Casimir bounds for a Heisenberg magnet on a ring of seven sites

Site i has spin sᵢ and spin vector Sᵢ (ħ = 1). Enclose the lowest eigenvalue E₀ of
  (a) H = 2S₁·S₂ + 2S₁·S₇ + S₂·S₃ + S₃·S₄ + S₄·S₅ + 2S₅·S₆ + S₆·S₇, with all spins 1/2
  (b) H = S₁·S₂ + S₁·S₇ + 2S₂·S₃ + S₃·S₄ + S₄·S₅ + 2S₅·S₆ + S₆·S₇, with all spins 1/2

Bounds are rounded outwards (lower ones down, upper ones up). Percentages come from the rounded numbers as printed.

(a) Giving each term its own lowest eigenvalue, E₀ ≥ −15/2. Larger blocks can do better, and the addition of angular momenta solves some of them.

If the spins of two groups of sites add up to p ≥ q, the scalar product of their spin vectors is at least −q(p + 1). Allowing stars (a site with some of its neighbours), write H as the sum of the left sides in
  2S₁·(S₂ + S₇) ≥ −2·(1/2)·2 = −2
  S₃·(S₂ + S₄) ≥ −(1/2)·2 = −1
  S₅·(S₄ + S₆) ≥ −1
  S₆·(S₅ + S₇) ≥ −1
The shared terms add up: 1 + 1 = 2 for S₅·S₆. So E₀ ≥ −5.

For an upper bound, take 3a + 2b − 2c − d, where a = (1,2)(3,4)(5,6), b = (1,7)(3,4)(5,6), c = (1,7)(2,3)(5,6), d = (1,2)(3,5)(4,7) are products of singlets (↑↓ − ↓↑)/√2, with the free spin up. Between two of them, Sᵢ·Sⱼ is −3/4 or 3/4 times the overlap if their bonds link i to j in an odd or even number of steps, and otherwise 0. So
  ⟨a|H|a⟩ = (3/4)(−2 − 1 − 2) = −15/4
  ⟨a|b⟩ = 1/2, ⟨a|H|b⟩ = (3/8)(−2 − 2 − 1 − 2) = −21/8
  ⟨a|c⟩ = −1/4, ⟨a|H|c⟩ = (−3/16)(−2 − 2 − 1 − 1 − 2) = 3/2
  ⟨a|d⟩ = 1/4, ⟨a|H|d⟩ = (3/16)(−2 − 1 + 1 − 2 + 1) = −9/16
  ⟨b|H|b⟩ = (3/4)(−2 − 1 − 2) = −15/4
  ⟨b|c⟩ = −1/2, ⟨b|H|c⟩ = (−3/8)(−2 − 1 − 1 − 2) = 9/4
  ⟨b|d⟩ = 1/8, ⟨b|H|d⟩ = (3/32)(−2 − 2 + 1 − 1 + 1 − 2 + 1) = −3/8
  ⟨c|H|c⟩ = (3/4)(−2 − 1 − 2) = −15/4
  ⟨c|d⟩ = 1/8, ⟨c|H|d⟩ = (3/32)(−2 − 2 − 1 + 1 − 1 − 2 − 1) = −3/4
  ⟨d|H|d⟩ = (3/4)(−2) = −3/2
and ⟨H⟩ = [9·(−15/4) + 12·(−21/8) − 12·(3/2) − 6·(−9/16) + 4·(−15/4) − 8·(9/4) − 4·(−3/8) + 4·(−15/4) + 4·(−3/4) − 3/2]/[9 + 12·(1/2) − 12·(−1/4) − 6·(1/4) + 4 − 8·(−1/2) − 4·(1/8) + 4 + 4·(1/8) + 1] = −1047/236 ≤ −4.4364.

Hence −5 ≤ E₀ ≤ −4.4364, a gap of 13% of the trial energy's depth below the spectrum's mean (at 0). Numerically (uncertified) E₀ ≈ −4.5043, so the lower bound has 88% of the slack.

(b) Term by term, E₀ ≥ −27/4.

Allowing stars, write H as the sum of the left sides in
  S₁·S₇ ≥ −(1/2)·(3/2) = −3/4
  S₂·(S₁ + S₃) ≥ −1
  S₃·(S₂ + S₄) ≥ −1
  S₅·(S₄ + S₆) ≥ −1
  S₆·(S₅ + S₇) ≥ −1
Here 1 + 1 = 2 for S₂·S₃, S₅·S₆. So E₀ ≥ −19/4 = −4.75.

For an upper bound, take −2a + 5b − 2c − d, where a = (1,2)(3,4)(5,6), b = (1,7)(2,3)(5,6), c = (1,7)(2,3)(4,5), d = (1,4)(2,7)(5,6). So
  ⟨a|H|a⟩ = (3/4)(−1 − 1 − 2) = −3
  ⟨a|b⟩ = −1/4, ⟨a|H|b⟩ = (−3/16)(−1 − 1 − 2 − 1 − 2) = 21/16
  ⟨a|c⟩ = 1/8, ⟨a|H|c⟩ = (3/32)(−1 − 1 − 2 − 1 − 1 − 2 + 1) = −21/32
  ⟨a|d⟩ = −1/4, ⟨a|H|d⟩ = (−3/16)(−1 + 1 − 2 − 1 − 2) = 15/16
  ⟨b|H|b⟩ = (3/4)(−1 − 2 − 2) = −15/4
  ⟨b|c⟩ = −1/2, ⟨b|H|c⟩ = (−3/8)(−1 − 2 − 1 − 2) = 9/4
  ⟨b|d⟩ = 1/4, ⟨b|H|d⟩ = (3/16)(1 − 1 − 2 + 1 − 2) = −9/16
  ⟨c|H|c⟩ = (3/4)(−1 − 2 − 1) = −3
  ⟨c|d⟩ = −1/8, ⟨c|H|d⟩ = (−3/32)(1 − 1 − 2 + 1 − 1 − 2 + 1) = 9/32
  ⟨d|H|d⟩ = (3/4)(−2) = −3/2
and ⟨H⟩ = [4·(−3) − 20·(21/16) + 8·(−21/32) + 4·(15/16) + 25·(−15/4) − 20·(9/4) − 10·(−9/16) + 4·(−3) + 4·(9/32) − 3/2]/[4 − 20·(−1/4) + 8·(1/8) + 4·(−1/4) + 25 − 20·(−1/2) − 10·(1/4) + 4 + 4·(−1/8) + 1] = −741/184 ≤ −4.0271.

Hence −4.75 ≤ E₀ ≤ −4.0271, a gap of 18% of the trial energy's depth below the spectrum's mean (at 0). Numerically E₀ ≈ −4.1066, so the lower bound has 89% of the slack.